A one-dimensional mixture of three Bose gases and one Fermi gas with contact repulsion

Spinless particles fill an infinite line, with ħ = 1, total density 1 and pair potentials λc δ(x − x′). We bound the ground-state energy per particle, E, at λ = 0.02, 0.2, 1 and 10.

Species | Density | Mass | c with A | c with B | c with C | c with D
A (boson) | 0.1 | 1 | 6 | 1 | 3 | 1
B (boson) | 0.3 | 1 | 1 | 2 | 1 | 0
C (boson) | 0.1 | 0.5 | 3 | 1 | 8 | 4
D (fermion) | 0.5 | 1 | 1 | 0 | 4 | –

Bounds on E and e(γ) are rounded outwards (lower ones down, upper ones up). Gaps come from the printed numbers.

A Lieb–Liniger gas of density n, inverse mass μ and coupling g has the energy density μn³e(γ)/2, with γ = g/(μn). Here e rises from γ at weak coupling to π²/3, and is enclosed from its integral equation, at the unrounded γ. The lowest state of any symmetry is bosonic, so this is a lower bound for any set of species that share μ and g. Split H into such pieces, where the μ's of those that hold a species add to at most its 1/mass, and the g's of those that hold a pair to at most its λc. The pieces' energies add to a lower bound. Like fermions never meet, so their coupling counts as ∞.

λ | Piece | n | μ | g | γ | e(γ) ≥ | Energy
0.02 | ABC | 0.5 | 0.46 | 0.02 | 0.0870 | 0.07656 | 0.00220
0.02 | ACD | 0.7 | 0.0044 | 0.02 | 6.49 | 1.982 | 0.00150
0.02 | AC | 0.2 | 0.24 | 0.02 | 0.417 | 0.3136 | 0.00030
0.02 | CD | 0.6 | 0.0072 | 0.06 | 13.9 | 2.526 | 0.00196
0.02 | A | 0.1 | 0.2956 | 0.06 | 2.03 | 1.060 | 0.00016
0.02 | B | 0.3 | 0.54 | 0.02 | 0.123 | 0.1060 | 0.00077
0.02 | C | 0.1 | 1.2884 | 0.04 | 0.310 | 0.2432 | 0.00016
0.02 | D | 0.5 | 0.9884 | ∞ | ∞ | 3.289 | 0.20318
So E ≥ 0.2102.
0.2 | ABC | 0.5 | 0.59 | 0.2 | 0.678 | 0.4704 | 0.0173
0.2 | ACD | 0.7 | 0.044 | 0.2 | 6.49 | 1.982 | 0.0150
0.2 | AC | 0.2 | 0.364 | 0.2 | 2.75 | 1.283 | 0.0019
0.2 | CD | 0.6 | 0.072 | 0.6 | 13.9 | 2.526 | 0.0196
0.2 | A | 0.1 | 0.002 | 0.6 | 3000 | 3.285 | 3×10⁻⁶
0.2 | B | 0.3 | 0.41 | 0.2 | 1.63 | 0.9125 | 0.0051
0.2 | C | 0.1 | 0.93 | 0.4 | 4.30 | 1.644 | 0.0008
0.2 | D | 0.5 | 0.884 | ∞ | ∞ | 3.289 | 0.1817
So E ≥ 0.241.
1 | ABC | 0.5 | 0.7 | 1 | 2.86 | 1.313 | 0.0574
1 | ACD | 0.7 | 0.21 | 1 | 6.80 | 2.019 | 0.0727
1 | AC | 0.2 | 0.09 | 1 | 55.6 | 3.065 | 0.0011
1 | CD | 0.6 | 0.36 | 3 | 13.9 | 2.526 | 0.0982
1 | B | 0.3 | 0.3 | 1 | 11.1 | 2.383 | 0.0097
1 | C | 0.1 | 0.64 | 2 | 31.3 | 2.907 | 0.0009
1 | D | 0.5 | 0.43 | ∞ | ∞ | 3.289 | 0.0884
So E ≥ 0.328. Unused coupling: AA 3.
10 | ABC | 0.5 | 0.43 | 5.5 | 25.6 | 2.832 | 0.0761
10 | ACD | 0.7 | 0.568 | 10 | 25.2 | 2.825 | 0.2752
10 | BC | 0.4 | 0.568 | 4.47 | 19.7 | 2.716 | 0.0494
10 | CD | 0.6 | 0.432 | 30 | 116 | 3.179 | 0.1483
10 | A | 0.1 | 0.002 | 44.5 | 223000 | 3.288 | 3×10⁻⁶
10 | B | 0.3 | 0.002 | 10.03 | 16700 | 3.288 | 0.0001
10 | C | 0.1 | 0.002 | 30.03 | 150000 | 3.288 | 3×10⁻⁶
So E ≥ 0.549. Unused coupling: AB 4.5, AC 14.5, BC 0.03.

From above, a group of species shares one Lieb–Liniger wavefunction, with μ averaged over its particles and g over its pairs. Groups that overlap are independent, and add the mean field λc n n′ for each two of their species. Separate domains divide the line; n is then the density inside one, and its energy is weighted by its share.

λ | Group | Domain (share) | n | μ | g | γ | e(γ) ≤ | Energy
0.02 | A | 1 (1) | 0.1 | 1 | 0.12 | 1.20 | 0.7334 | 0.00037
0.02 | B | 1 (1) | 0.3 | 1 | 0.04 | 0.133 | 0.1139 | 0.00154
0.02 | C | 1 (1) | 0.1 | 2 | 0.16 | 0.800 | 0.5372 | 0.00054
0.02 | D | 1 (1) | 0.5 | 1 | ∞ | ∞ | 3.290 | 0.20563
Mean field adds 0.00680, so E ≤ 0.2149.
0.2 | AC | 1 (1) | 0.2 | 1.5 | 1 | 3.33 | 1.436 | 0.0086
0.2 | B | 1 (1) | 0.3 | 1 | 0.4 | 1.33 | 0.7925 | 0.0107
0.2 | D | 1 (1) | 0.5 | 1 | ∞ | ∞ | 3.290 | 0.2056
Mean field adds 0.0620, so E ≤ 0.287.
1 | AB | 1 (0.85) | 8/17 | 1 | 1.875 | 3.98 | 1.582 | 0.0701
1 | D | 1 (0.85) | 10/17 | 1 | ∞ | ∞ | 3.290 | 0.2846
1 | C | 2 (0.15) | 2/3 | 2 | 8 | 6.00 | 1.919 | 0.0853
Mean field adds 0.0588, so E ≤ 0.499.
10 | A | 1 (0.13) | 10/13 | 1 | 60 | 78.0 | 3.128 | 0.0925
10 | B | 2 (0.71) | 30/71 | 1 | 20 | 47.3 | 3.030 | 0.0811
10 | D | 2 (0.71) | 50/71 | 1 | ∞ | ∞ | 3.290 | 0.4079
10 | C | 3 (0.16) | 0.625 | 2 | 80 | 64.0 | 3.094 | 0.1209
So E ≤ 0.703.

Method | λ = 0.02 | λ = 0.2 | λ = 1 | λ = 10
E ≥, pieces of one species (0.03 s per λ) | 0.2080 | 0.219 | 0.237 | 0.252
E ≥, pieces of up to two species (0.08 s) | 0.2101 | 0.238 | 0.308 | 0.441
E ≥, pieces of up to three species (0.1 s) | 0.2102 | 0.241 | 0.328 | 0.549
E ≥, pieces of up to four species (0.1 s) | 0.2102 | 0.241 | 0.328 | 0.549
E ≤, all independent | 0.2149 | 0.288 | 0.578 | 3.653
E ≤, one group | 1.8095 | 1.810 | 1.810 | 1.810
E ≤, all apart | 0.3373 | 0.640 | 1.089 | 1.650
E ≤, best grouping | 0.2149 | 0.287 | 0.499 | 0.703
best gap/upper bound | 2.2% | 16% | 34% | 22%